An exciton in a dielectric quantum well

Both carriers lie in the midplane of a slab of width L = 0.25, with 3/2 times its surroundings' permittivity, so v = 1/r + 2Σ 0.2ⁿ/√(r² + 0.0625n²) over n ≥ 1. In excitonic units the relative motion in the continuum plane has H = −½∇² + V, with V = −v. Enclose E, the second level with angular momentum m = 2.

Bounds are rounded outwards (lower ones down, upper ones up), and coefficients so as to lower each tangent and raise the parabola. Gaps and percentages come from the printed numbers.

On radial functions, with measure r dr, H = −½(d²/dr² + (1/r)d/dr) + 2/r² + V. Near 0, v ≈ 1/r + 1.785, and far out v ≈ 1.5/r − (15/512)/r³. Since V ≥ −1.5/r, the Coulomb level with one node, n = 7/2, gives E ≥ −1.5²/(2·3.5²) = −9/98. V is convex in 1/r, so it lies above its tangent at r = 8.2, −0.0002 − 1.499/r. Hence E ≥ −0.0002 − 1.499²/(2·3.5²) ≥ −0.092. V is concave in r², so it lies below the parabola −0.1406 + 0.0001831r² that touches at r = 16. Its frequency is ω = √0.0003662, so E ≤ −0.1406 + 5ω ≤ −0.0449.

Some values, each from the unrounded v:
r | r·v | V | tangent | parabola
0.3 | 1.36 | −4.52 | −5.00 | −0.141
1 | 1.48 | −1.48 | −1.50 | −0.140
3 | 1.50 | −0.499 | −0.500 | −0.139
6 | 1.50 | −0.250 | −0.250 | −0.134
8 | 1.50 | −0.187 | −0.188 | −0.129
10 | 1.50 | −0.150 | −0.150 | −0.122
20 | 1.50 | −0.0750 | −0.0752 | −0.0674
30 | 1.50 | −0.0500 | −0.0502 | 0.0242
60 | 1.50 | −0.0250 | −0.0252 | 0.519

Temple's E ≥ ⟨H⟩ − variance/(ρ − ⟨H⟩) needs a floor ρ under all but two levels of m = 2. The tangent at r = 13, with n = 9/2, gives −0.0001 − 1.5²/(2·4.5²) ≥ −0.0557. That is used as ρ.

Lehmann's and Ritz's bounds from r² (1 + (α − 0.4)r)exp(−αr), with a geometric sequence of α chosen afresh in each row. The moments (uncertified) are Ritz's, and the variance is that of the mixture with the highest Temple bound. Gaps are relative to the binding at the best upper bound.
functions | first α | ratio | ⟨r⟩ | ⟨v⟩ | variance | lower | upper | gap/binding | seconds, given the α
2 | 0.39 | 1.5 | 11.0 | 0.179 | 1.5e-4 | −0.0956 | −0.0912 | 0.048 | 0.006
3 | 0.28 | 1.5 | 11.0 | 0.183 | 3.3e-4 | −0.0931 | −0.0913 | 0.020 | 0.007
4 | 0.4 | 1.5 | 10.8 | 0.186 | 7.8e-6 | −0.09168 | −0.09148 | 0.0022 | 0.008
6 | 0.4 | 1.3 | 11.0 | 0.183 | 1.4e-6 | −0.091589 | −0.091558 | 3.4e-4 | 0.01
9 | 0.4 | 1.3 | 11.0 | 0.183 | 4.0e-9 | −0.091558926 | −0.091558885 | 4.5e-7 | 0.01

So −0.091558926 ≤ E ≤ −0.091558885. Half of the variance comes from r < 1.4 with two functions, and from r < 16 with 9. Relative to the binding energy, the earlier lower bounds fall short of the best upper one by 0.30% (Coulomb) and 0.48% (tangent).

Varying L:
L | tangent | parabola | lower | upper
0.0875 | −0.092 | −0.0448 | −0.091807 | −0.091799
0.175 | −0.092 | −0.0449 | −0.091697 | −0.091694
0.25 | −0.092 | −0.0449 | −0.091559 | −0.091558
0.35 | −0.0919 | −0.0448 | −0.091325 | −0.091324
0.7 | −0.0916 | −0.0447 | −0.090205 | −0.090204